Frustrating spins 1 on a 6-site fragment of the face-centred cubic lattice

All 6 sites have spin s = 1. H = Σ J Sᵢ·Sⱼ over 9 bonds:
J = 1 on 1–2, 1–5, 2–4, 3–4, 4–5, 4–6
J = x on 1–4, 2–5, 3–6
As x rises from 0, bound the first point x* at which the ground state's total spin changes.

Bounds are rounded outwards (lower ones down, upper ones up), and the intercepts and slopes of the states' lines are rounded up. Percentages come from the printed bounds.

Write H = A + xB. For x ≤ 0, Lieb–Mattis applies to the sublattices {1,4} and {2,3,5,6}, of spins 2×1 = 2 and 4×1 = 4, so S = 2. Let E be the lowest energy with S = 2, and F that of the other 6 sectors. Certified diagonalization (<0.1 s) gives, at x = 0:
S | multiplets | energy ≥ | slope ⟨B⟩ ≤
0 | 15 | −6.001 | 0.001
1 | 36 | −6.871 | 0.935
2 | 40 | −7.818 | 2.902
3 | 29 | −6.096 | 2.532
4 | 15 | −3.391 | 2.137
5 | 5 | 0.763 | 2.601
The one sector left out has energy ≥ 5.999.

Split B into solvable pieces:
  S₁·S₄ ≥ −1×(1 + 1) = −2
  S₂·S₅ ≥ −1×(1 + 1) = −2
  S₃·S₆ ≥ −1×(1 + 1) = −2
So B ≥ −2 − 2 − 2 = −6. By Weyl, F ≥ −6.871 − 6x while E's state at x = 0 gives E ≤ −7.817 + 2.902x, so x* ≥ 0.946/8.902 ≥ 0.106.

E and F are concave, so they lie above their chords and below their states' lines ⟨A⟩ + x⟨B⟩. The spin holds while one of E's lines is under F's chords, and has changed once one of F's lines is under E's chords. A coarse scan first finds the spin changed at x = 0.5, so start there.
x = 0.5: E ≥ −6.382 with line −7.797 + 2.833x, and F ≥ −6.415 (S = 1) with line −6.856 + 0.884x.
  −7.797 + 2.833x minus F's chord is −0.926 at 0 and 0.0345 at 0.5, so x* ≥ 0.5×0.926/0.9605 ≥ 0.4820.
  −6.856 + 0.884x minus E's chord is 0.962 at 0 and −0.032 at 0.5, so x* ≤ 0.5×0.962/0.994 ≤ 0.4840.
x = 0.483: E ≥ −6.4295 with line −7.7991 + 2.8359x, and F ≥ −6.4296 (S = 1) with line −6.8576 + 0.8866x.
  −7.7991 + 2.8359x minus F's chord is −0.9281 at 0 and 0.0002397 at 0.483, so x* ≥ 0.483×0.9281/0.9283397 ≥ 0.4828.
  −6.8576 + 0.8866x minus E's chord is 0.0001278 at 0.483 and −0.0323 at 0.5, so x* ≤ 0.483 + 0.017×0.0001278/0.0324278 ≤ 0.4831.

So 0.4828 ≤ x* ≤ 0.4831. The width is 0.062% of the lower end, and Weyl's bound reached 22% of that end. To first order in x, S = 1 would cross at (−6.871 + 7.818)/(2.902 − 0.935) ≈ 0.481. Classical spins start to cant near 0.500. Further diagonalization finds a ground state with S = 1 at x = 0.485 and 0.5; S = 0 or 1 (tied to rounding) at x = 1; S = 0 at x = 1.5, 2, 3, 5 and 10.